Moment hierarchy for the spin-1/2 Heisenberg model on the simplex-decorated kagome lattice, J = (1, 1, −0.2, 0.2)

Spins 1/2 sit on the infinite kagome lattice with every site replaced by a fully connected group of sites, one for each of its bonds. Its 2D cell has twelve sites (A1 to A12), and A6(−1,1) is A6 shifted by (−1,1) cells. Each cell's 24 bonds form four symmetry classes:
class 1, J₁ = 1: A1–A3, A2–A5, A4–A8, A6–A12, A7–A10, A9–A11 (making dimers)
class 2, J₂ = 1: A1–A5, A2–A3, A4–A6, A7–A9, A8–A12, A10–A11 (making dimers)
class 3, J₃ = −0.2: A1–A2, A3–A5, A4–A12, A6–A8, A7–A11, A9–A10 (making dimers)
class 4, J₄ = 0.2: A1–A7, A2–A6(−1,1), A3–A4, A5–A9(0,1), A8–A10, A11–A12(−1,0) (making dimers)
H = Σ J Sᵢ·Sⱼ counts each bond once, with ħ = 1. Bound the ground-state energy per site, e.

Bounds and proved ranges are rounded outwards (lower ends down, upper ends up), and a tiny safety margin can shift even round values. Gaps and percentages come from the printed numbers.

Let c₁, c₂, c₃, c₄ be the means of ⟨S·S⟩ over each class. Then e = 0.5 c₁ + 0.5 c₂ − 0.1 c₃ + 0.1 c₄. Adding angular momenta shows −c₃ ≥ −1/4 on a bond, c₁ + c₂ ≥ −1 on a two-arm star (A1, A3, A5) and c₁ + c₂ + c₄ ≥ −5/4 on a three-arm star (A1, A3, A5, A7). Multiplying by 0.1, 0.4 and 0.1 and summing gives e ≥ −0.5500.

Any state bounds e from above. These repeat a unit along the given cell vectors, perhaps with commuting or disjoint gates on top, so that interval arithmetic can evaluate them on the infinite lattice.
optimized unit | repeated by | e ≤
twelve unentangled spins | (1,0) (0,1) | −0.3 + 10⁻⁶
twelve spins with 24 commuting gates exp(−iθSᶻSᶻ), one a bond, in local axes | (1,0) (0,1) | −0.4441
one 12-site cluster | (1,0) (0,1) | −0.5257
two 12-site clusters joined by six 4-site gates | (1,0) (1,−2) | −0.5260

The matrix ⟨P†Q⟩ over any list of operators is positive semidefinite in every state. A ground state averaged over symmetries keeps its energy, so entries can be equated under translations and 12 point operations, and many vanish or coincide by spin symmetries and time reversal. Optimizing over the remaining entries, or moments, is a semidefinite program, whose dual certificate is verified in interval arithmetic. The list is centred on A1, with 1 included, and reach is the sum of an operator's sites' distances from the centre, in bonds. For example, with A1, A3, A5 as sites 0 to 2, the matrix's real part, summed over components, includes
P \ Q | S₀ | S₁ | S₂ | iS₀×S₁ | iS₀×S₂
S₀ | 3/4 | c₁ | c₂ | −c₁ | −c₂
S₁ | c₁ | 3/4 | c₃ | c₁ | 0
S₂ | c₂ | c₃ | 3/4 | 0 | c₂
iS₀×S₁ | −c₁ | c₁ | 0 | 3/8 − (1/2)c₁ | (1/2)c₃
iS₀×S₂ | −c₂ | 0 | c₂ | (1/2)c₃ | 3/8 − (1/2)c₂

rung | operators added (how many) | moments | e ≥ | relative gap to −0.5260 | uncertified c₁, c₂, c₃, c₄ | seconds
1 | Sᵢ to reach 1 (5) | 7 | −0.9001 | 71% | −0.75, −0.75, 0.75, −0.75 | <0.1
2 | Sᵢ to reach 4 (34) | 84 | −0.9001 | 71% | −0.75, −0.75, 0.75, −0.75 | <0.1
3 | Sᵢ·Sⱼ on bonds to reach 6 (38) | 209 | −0.5428 | 3.2% | −0.48, −0.49, 0.25, −0.33 | <0.1
4 | Sᵢ×Sⱼ on bonds to reach 6 (38) | 453 | −0.5277 | 0.32% | −0.50, −0.50, 0.25, −0.06 | 0.2
5 | rank-2 SᵢSⱼ on bonds to reach 6 (38) | 453 | −0.5277 | 0.32% | −0.50, −0.50, 0.25, −0.06 | 0.2
6 | products of spins two steps apart to reach 3 (45) | 924 | −0.5270 | 0.19% | −0.50, −0.50, 0.25, −0.04 | 0.9
7 | three-spin products to reach 3 (52) | 1320 | −0.5266 | 0.11% | −0.50, −0.50, 0.25, −0.03 | 2
8 | Sᵢ to reach 5 (56); Sᵢ·Sⱼ on bonds to reach 8 (57); Sᵢ×Sⱼ on bonds to reach 10 (100); rank-2 SᵢSⱼ on bonds to reach 8 (57); products of spins two steps apart to reach 5 (114); three-spin products to reach 4 (76) | 4311 | −0.5266 | 0.11% | −0.50, −0.50, 0.25, −0.03 | 30
Rank 2 is the symmetric traceless part of the tensor product, and pairs two steps apart get all three products. Three-spin products live on connected triples, as Sᵢ(Sⱼ·Sₖ) and Sᵢ·(Sⱼ×Sₖ). The levels of a three-arm star require c₁ + c₂ + c₄ ≥ −1.25, but rungs 1, 2 and 3 have −2.25, −2.25 and −1.30. Rung 4 has −1.06.

Starting from rung 7's −0.5266, each group of operators is either dropped or extended by one shell, and the extensions' gains were used to choose rung 8:
operators | e ≥ if dropped | next reach (how many) | moments | e ≥ if extended
Sᵢ | −0.5268 | 5 (56) | 1665 | −0.5266
Sᵢ·Sⱼ on bonds | −0.5266 | 7 (50) | 1472 | −0.5266
Sᵢ×Sⱼ on bonds | −0.5268 | 7 (50) | 1624 | −0.5266
rank-2 SᵢSⱼ on bonds | −0.5266 | 7 (50) | 1776 | −0.5266
products of spins two steps apart | −0.5267 | 4 (84) | 1647 | −0.5266
three-spin products | −0.5270 | 4 (76) | 1731 | −0.5266

Rung 7 raises the −0.5500 worked out above to −0.5266, with a separate certificate that isn't printed. So −0.5266 ≤ e ≤ −0.5260. Quantum Monte Carlo on 768 sites at temperature 1/40 gives an uncertified −0.5265 ± 0.0001. Minimizing and maximizing a mean under rung 7 and e ≤ −0.5260 bounds it too.
symmetry-averaged mean | rung 8, uncertified | best trial state | proved range
c₁ | −0.498 | −0.498 | −0.525 to −0.470
c₂ | −0.498 | −0.500 | −0.525 to −0.470
c₃ | 0.249 | 0.250 | not run
c₄ | −0.032 | −0.022 | −0.056 to −0.012
S·S on A1–A4 (2 steps) | 0.024 | not run | 0.006 to 0.044
S·S on A1–A11 (2 steps) | −0.017 | not run | −0.036 to −0.001
S·S on A1–A8 (3 steps) | −0.019 | not run | −0.043 to 0.002
S·S on A1–A12 (3 steps) | 0.013 | not run | not run
S·S on A1–A6(−1,0) (4 steps) | −0.002 | not run | not run

At other values of the spin S, rung 7 and a state with commuting gates, its repeating unit and angles chosen afresh for each row, give these bounds, beside the rung's uncertified means, all divided by S²:
S | e/S² ≥ | e/S² ≤ | relative gap | c₁ | c₂ | c₃ | c₄ | S·S on A1–A4
1 | −1.6142 | −1.4584 | 11% | −1.48 | −1.48 | 1.00 | −0.33 | 0.28
3/2 | −1.4605 | −1.3663 | 6.9% | −1.30 | −1.30 | 1.00 | −0.57 | 0.52
2 | −1.3893 | −1.3224 | 5.1% | −1.22 | −1.22 | 1.00 | −0.70 | 0.65
5/2 | −1.3487 | −1.2969 | 4.0% | −1.17 | −1.17 | 1.00 | −0.77 | 0.73
3 | −1.3224 | −1.2801 | 3.3% | −1.14 | −1.14 | 1.00 | −0.81 | 0.78